Borromean windows of AAABB and its parts, in Gaussian wells

Particles move in the three-dimensional continuum at zero total momentum, with H = Σkᵢpᵢ² + gΣxᵢⱼ v(rᵢⱼ), p = −i∇ and v(r) = −exp(−r²). Here k = ħ²/2m is 1 for A and 1/4 for B, and x is 0.8 for AA, 1 for AB and 0.32 for BB. Like particles are bosons. For AAA, AAB, ABB, AAAB, AABB and AAABB, numbered as written, bound the critical g above which H has negative spectrum. Which can be bound while none of their parts is?

Bounds are rounded outwards (lower ones down, upper ones up), which can only narrow a proved window. The table's ratios come from the printed bounds, and are also rounded outwards.

Counting nodes at zero energy shows that p² + gv first binds at g₀ ∈ [2.684, 2.6841]. So a pair binds at g₀(kᵢ + kⱼ)/x, which is in [6.710, 6.711] for AA, [3.355, 3.356] for AB and [4.193, 4.194] for BB.
If the kinetic energy T is at least Σaᵢⱼpᵢⱼ², with each pᵢⱼ conjugate to rᵢⱼ, then H ≥ 0 for g ≤ g₀ min(a/x). The naive shares (kᵢ + kⱼ)/(number of bodies − 1) drop each pair's overall motion, and Hall and Post's (kᵢ + kⱼ)(mᵢ + mⱼ)/Σm do not. Better still, take a simplex with squared edges Dᵢⱼ, put (Dⱼₗ − Dᵢₗ)/2Dᵢⱼ of each spectator's pₗ into pᵢⱼ, match T whenever pᵢ = −pⱼ and the rest vanish, and tune D until a is nearly proportional to x. Shares and their equations are exact rationals, used unrounded, and decimals of a/x are rounded down. In the other direction, a trial state has negative energy above g = ⟨T⟩/⟨−Σxv⟩.

AAA. For AA, the naive a/x = 5/4 gives 3.355, and Hall and Post's 5/3 gives 4.473. A Gaussian with ⟨r²⟩ ≈ 3.00 has ⟨T⟩ ≤ 3.001 and ⟨Σxv⟩ ≤ −0.4618, so its energy is negative from g = 6.499.

AAB. For AA and AB, the naive a/x = (5/4, 5/8) gives 1.677, and Hall and Post's (5/6, 25/24) gives 2.236. Edges D₁₂ = 31 and D₁₃ = 20 give p₁₂ = (p₁ − p₂)/2 and p₁₃ = (p₁ − p₃)/2 − (11/40)p₂. Matching needs
a₁₂ + 1.2013 a₁₃ ≈ 2
(1/4) a₁₂ + 1.0506 a₁₃ ≈ 1.25
so T ≈ 0.7993 p₁₂² + 0.9996 (p₁₃² + p₂₃²). Now a/x ≥ (0.9990, 0.9995), and nothing binds up to 2.681. A Gaussian with ⟨r²⟩ ≈ (4.21, 2.77) has ⟨T⟩ ≤ 2.054 and ⟨Σxv⟩ ≤ −0.5247, so its energy is negative from g = 3.915.

ABB. For AB and BB, the naive a/x = (5/8, 25/32) gives 1.677, and Hall and Post's (25/36, 25/18) gives 1.863. Edges D₁₂ = 19 and D₂₃ = 14 give p₁₂ = (p₁ − p₂)/2 − (5/38)p₃ and p₂₃ = (p₂ − p₃)/2. Matching needs
1.3989 a₁₂ + (1/4) a₂₃ ≈ 1.25
0.2715 a₁₂ + a₂₃ ≈ 0.5
so T ≈ 0.8452 (p₁₂² + p₁₃²) + 0.2706 p₂₃². Now a/x ≥ (0.8452, 0.8454), and nothing binds up to 2.268. A Gaussian with ⟨r²⟩ ≈ (3.15, 2.41) has ⟨T⟩ ≤ 1.463 and ⟨Σxv⟩ ≤ −0.4429, so its energy is negative from g = 3.304.

AAAB. For AA and AB, the naive a/x = (5/6, 5/12) gives 1.118, and Hall and Post's (5/7, 25/28) gives 1.917. Edges D₁₂ = 31 and D₁₄ = 20 give p₁₂ = (p₁ − p₂)/2 and p₁₄ = (p₁ − p₄)/2 − (11/40)(p₂ + p₃). Matching needs
(3/2) a₁₂ + 1.2013 a₁₄ ≈ 2
(1/2) a₁₂ + 1.1013 a₁₄ ≈ 1.25
so T ≈ 0.6668 (p₁₂² + p₁₃² + p₂₃²) + 0.8323 (p₁₄² + p₂₄² + p₃₄²). Now a/x ≥ (0.8334, 0.8323), and nothing binds up to 2.233. A Gaussian with ⟨r²⟩ ≈ (3.97, 2.62) has ⟨T⟩ ≤ 3.280 and ⟨Σxv⟩ ≤ −1.003, so its energy is negative from g = 3.271.

AABB. For AA, AB and BB, the naive a/x = (5/6, 5/12, 25/48) gives 1.118, and Hall and Post's (1/2, 5/8, 5/4) gives 1.342. Edges D₁₂ = 32, D₁₃ = 22 and D₃₄ = 14 give p₁₂ = (p₁ − p₂)/2, p₁₃ = (p₁ − p₃)/2 − (5/22)p₂ − (2/11)p₄ and p₃₄ = (p₃ − p₄)/2. Matching needs
a₁₂ + (256/121) a₁₃ = 2
(1/4) a₁₂ + (373/242) a₁₃ + (1/4) a₃₄ = 5/4
(49/121) a₁₃ + a₃₄ = 1/2
so T = (242/441) p₁₂² + (605/882) (p₁₃² + p₁₄² + p₂₃² + p₂₄²) + (2/9) p₃₄². Now a/x ≥ (0.6859, 0.6859, 25/36), and nothing binds up to 1.840. A Gaussian with ⟨r²⟩ ≈ (4.28, 3.01, 2.03) has ⟨T⟩ ≤ 2.591 and ⟨Σxv⟩ ≤ −0.9627, so its energy is negative from g = 2.692.

AAABB. For AA, AB and BB, the naive a/x = (5/8, 5/16, 0.3906) gives 0.838, and Hall and Post's (5/11, 25/44, 25/22) gives 1.220. Edges D₁₂ = 65, D₁₄ = 44 and D₄₅ = 26 give p₁₂ = (p₁ − p₂)/2, p₁₄ = (p₁ − p₄)/2 − (21/88)(p₂ + p₃) − (9/44)p₅ and p₄₅ = (p₄ − p₅)/2. Matching needs
(3/2) a₁₂ + 2.1823 a₁₄ ≈ 2
(1/2) a₁₂ + 1.6353 a₁₄ + (1/4) a₄₅ ≈ 1.25
0.5238 a₁₄ + a₄₅ ≈ 0.5
so T ≈ 0.4751 (p₁₂² + p₁₃² + p₂₃²) + 0.5899 (p₁₄² + p₁₅² + p₂₄² + p₂₅² + p₃₄² + p₃₅²) + 0.1910 p₄₅². Now a/x ≥ (0.5938, 0.5899, 0.5969), and nothing binds up to 1.583. A Gaussian with ⟨r²⟩ ≈ (4.16, 2.88, 1.82) has ⟨T⟩ ≤ 3.773 and ⟨Σxv⟩ ≤ −1.626, so its energy is negative from g = 2.321.

Sums of correlated Gaussians (their number and time in brackets) give upper bounds. The last column is the critical g relative to the g at which one of the cluster's pairs first binds, so it is at most 1.
cluster | critical g ≥ | ≤, small basis | ≤, large basis | ratio
AAA | 4.473 | 5.332 (8, 0.2 s) | 5.327 (32, 2.2 s) | [0.666, 0.794]
AAB | 2.681 | 3.144 (8, 0.1 s) | 3.127 (32, 1.1 s) | [0.798, 0.933]
ABB | 2.268 | 2.715 (8, 0.2 s) | 2.704 (32, 1.0 s) | [0.675, 0.806]
AAAB | 2.233 | 2.798 (6, 0.3 s) | 2.780 (28, 3.9 s) | [0.665, 0.829]
AABB | 1.840 | 2.316 (10, 0.4 s) | 2.310 (48, 8.7 s) | [0.548, 0.689]
AAABB | 1.583 | 2.053 (6, 1 s) | 2.042 (28, 19 s) | [0.471, 0.609]
AAA is bound with no bound part for 5.327 < g ≤ 6.710. AAB is bound with no bound part for 3.127 < g ≤ 3.355. ABB is bound with no bound part for 2.704 < g ≤ 3.355. AAAB has negative spectrum before any pair does, but AAB is only excluded up to 2.681, so which of them binds first is undecided. AABB has negative spectrum before any pair does, but ABB is only excluded up to 2.268, so which of them binds first is undecided. AAABB has negative spectrum before any pair does, but AABB is only excluded up to 1.840, so which of them binds first is undecided.